A sum of squares for spinless fermions on a pentagon

The c are fermion operators, and n = c†c. There are N particles. Enclose the lowest eigenvalue E₀ of
  (a) H = −2n₁n₂ − 2n₁n₅ − 2n₂n₃ − 2n₃n₄ − 2n₄n₅ − (3c†₁c₂ + 3c†₁c₅ + 3c†₂c₃ + 3c†₃c₄ + 3c†₄c₅ + h.c.); N = 3
  (b) H = 2n₁n₂ + 2n₁n₅ + 2n₂n₃ + 2n₃n₄ + 2n₄n₅ − (3c†₁c₂ + 3c†₁c₅ + 3c†₂c₃ + 3c†₃c₄ + 3c†₄c₅ + h.c.); N = 3

Bounds are rounded outwards (lower ones down, upper ones up). Unless stated otherwise, percentages come from the rounded numbers as printed.

(a) The aim is to write the energy as a constant plus squares A†A, whose means cannot be negative. H is unchanged by complex conjugation and the site permutations (1 2 3 4 5) and (1 2)(3 5). Average the ground state over the group that these generate, and write ≃ between operators that then have equal means. Then H ≃ −30c†₁c₂ − 10n₁n₂. Take
  A₁ = 2c₁ − 10c₂ + 10c₃ − 4c₄ − 4n₂c₃ + 5n₃c₂
    A₁†A₁ = 4n₁ + 100n₂ + 100n₃ + 16n₄ − 139n₂n₃ − (20c†₁c₂ − 20c†₁c₃ + 8c†₁c₄ + 100c†₂c₃ − 40c†₂c₄ + 40c†₃c₄ + 8n₂c†₁c₃ − 16n₂c†₃c₄ − 10n₃c†₁c₂ + 20n₃c†₂c₄ + h.c.) ≃ 220n₁ − 320c†₁c₂ + 104c†₁c₃ − 139n₁n₂ + 52n₁c†₂c₃ − 56n₂c†₁c₃
  A₂ = c†₁ − 6c†₂ − 10c†₃ − 3c†₄ − 3c†₅ + 3n₁c†₅ − 5n₅c†₄
    A₂†A₂ = 155 − 10n₁ − 36n₂ − 100n₃ − 9n₄ + 46n₅ + 9n₁n₅ − 55n₄n₅ + (6c†₁c₂ + 10c†₁c₃ + 3c†₁c₄ − 60c†₂c₃ − 18c†₂c₄ − 18c†₂c₅ − 30c†₃c₄ − 30c†₃c₅ − 24c†₄c₅ + 18n₁c†₂c₅ + 30n₁c†₃c₅ + 24n₁c†₄c₅ + 5n₅c†₁c₄ − 30n₅c†₂c₄ − 50n₅c†₃c₄ + h.c.) ≃ 155 − 109n₁ − 216c†₁c₂ − 106c†₁c₃ − 46n₁n₂ − 52n₁c†₂c₃ + 46n₂c†₁c₃
  (Σn − 3) ≃ −3 + 5n₁, whose mean is 0
Let W = A₁†A₁ + A₂†A₂ − 22(Σn − 3), and compare it with the energy term by term:
operator | coefficient in W | in 18H
c†₁c₂ | −320 − 216 = −536 | −540
n₁n₂ | −139 − 46 = −185 | −180
n₁ | 220 − 109 − 22·5 = 1 | 0
c†₁c₃ | 104 − 106 = −2 | 0
n₁c†₂c₃ | 52 − 52 = 0 | 0
n₂c†₁c₃ | −56 + 46 = −10 | 0
1 | 155 − 22·(−3) = 221 | 0
So 18H ≃ W − 221 − n₁ − 4c†₁c₂ + 2c†₁c₃ + 5n₁n₂ + 10n₂c†₁c₃. As ⟨W⟩ ≥ 0 and products of n's have means in [0, 1] and the other terms in [−½, ½], E₀ ≥ (−221 − 1 − 2 − 1 − 5)/18 = −115/9 ≥ −12.7778.

For an upper bound, take the state (unnormalized; a ket lists its sites' occupations, and its own creation operators stand in the order of those sites):
  3|11100⟩ + 4|11010⟩ + 3|11001⟩ + 4|10110⟩ + 4|10101⟩ + 3|10011⟩ + 3|01110⟩ + 4|01101⟩ + 4|01011⟩ + 3|00111⟩ on sites 1, 2, 3, 4 and 5, with ⟨c†₁c₂⟩ = ⟨c†₁c₅⟩ = ⟨c†₂c₃⟩ = ⟨c†₃c₄⟩ = ⟨c†₄c₅⟩ = 8/25, ⟨n₁n₂⟩ = ⟨n₁n₅⟩ = ⟨n₂n₃⟩ = ⟨n₃n₄⟩ = ⟨n₄n₅⟩ = 34/125
This gives −30·(8/25) = −48/5 from the hopping and −10·(34/125) = −68/25 from the interaction. So ⟨H⟩ = −12.32.

Hence −12.7778 ≤ E₀ ≤ −12.32, a gap of 4.8% of the energy that the trial state gains by hopping (9.6). Numerically (uncertified) E₀ ≈ −12.3246, so the lower bound has 99% of the slack. Of the unrounded lower bound's slack in the ground state, in shares rounded to add up, the squares in turn hold 20%, 3%, and the leftover terms 77%.

(b) Average as before. Then H ≃ −30c†₁c₂ + 10n₁n₂. Take
  A₁ = 19c†₁ + 10c†₂ − 2c†₄ + 6c†₅ − n₁c†₅ − 5n₅c†₁
    A₁†A₁ = 501 − 372n₁ − 100n₂ − 4n₄ − 201n₅ + 176n₁n₅ − (190c†₁c₂ − 38c†₁c₄ + 70c†₁c₅ − 20c†₂c₄ + 60c†₂c₅ − 12c†₄c₅ − 10n₁c†₂c₅ + 2n₁c†₄c₅ − 50n₅c†₁c₂ + 10n₅c†₁c₄ + h.c.) ≃ 501 − 677n₁ − 496c†₁c₂ − 4c†₁c₃ + 176n₁n₂ + 96n₁c†₂c₃
  A₂ = n₁ + n₂ − c†₁c₂ − c†₁c₅ − 3c†₂c₃ − c†₃c₄ + c†₅c₄ + 2n₁n₂
    A₂†A₂ = n₁ + 2n₂ + 9n₃ + 2n₄ + n₅ + 13n₁n₂ − n₁n₅ − 9n₂n₃ − n₃n₄ − n₄n₅ − (c†₁c₂ + c†₁c₅ + 3c†₂c₃ − c†₂c₅ + 9n₁c†₂c₃ + n₁c†₂c₅ + n₁c†₃c₄ − n₁c†₄c₅ + 3n₂c†₁c₅ + n₂c†₃c₄ − n₂c†₄c₅ − n₄c†₃c₅ + 3c†₁c†₃c₅c₂ − c†₁c†₄c₃c₂ + c†₁c†₄c₅c₂ + c†₁c†₄c₅c₃ + 3c†₂c†₄c₅c₃ + 2n₁n₂c†₃c₄ − 2n₁n₂c†₄c₅ + h.c.) ≃ 15n₁ − 10c†₁c₂ + 2c†₁c₃ + n₁n₂ − 24n₁c†₂c₃ + 2c†₁c†₄c₃c₂
  (Σn − 3) ≃ −3 + 5n₁, whose mean is 0
Let W = A₁†A₁ + 4A₂†A₂ + 123(Σn − 3):
operator | in W | in 18H
c†₁c₂ | −496 + 4·(−10) = −536 | −540
n₁n₂ | 176 + 4 = 180 | 180
n₁ | −677 + 4·15 + 123·5 = −2 | 0
c†₁c₃ | −4 + 4·2 = 4 | 0
n₁c†₂c₃ | 96 + 4·(−24) = 0 | 0
c†₁c†₄c₃c₂ | 4·2 = 8 | 0
1 | 501 + 123·(−3) = 132 | 0
So 18H ≃ W − 132 + 2n₁ − 4c†₁c₂ − 4c†₁c₃ − 8c†₁c†₄c₃c₂. Thus E₀ ≥ (−132 − 2 − 2 − 4)/18 = −70/9 ≥ −7.7778.

For an upper bound, take the state:
  |11100⟩ + 2|11010⟩ + |11001⟩ + 2|10110⟩ + 2|10101⟩ + |10011⟩ + |01110⟩ + 2|01101⟩ + 2|01011⟩ + |00111⟩ on sites 1, 2, 3, 4 and 5, with ⟨c†₁c₂⟩ = ⟨c†₁c₅⟩ = ⟨c†₂c₃⟩ = ⟨c†₃c₄⟩ = ⟨c†₄c₅⟩ = 8/25, ⟨n₁n₂⟩ = ⟨n₁n₅⟩ = ⟨n₂n₃⟩ = ⟨n₃n₄⟩ = ⟨n₄n₅⟩ = 6/25
This gives −30·(8/25) = −48/5 from the hopping and 10·(6/25) = 12/5 from the interaction. So ⟨H⟩ = −36/5 = −7.2.

Hence −7.7778 ≤ E₀ ≤ −7.2, a gap of 6.0% of the energy that the trial state gains by hopping (9.6). Numerically E₀ ≈ −7.2111, so the lower bound has 98% of the slack. The squares hold 15%, 9%, and the leftover terms 76%.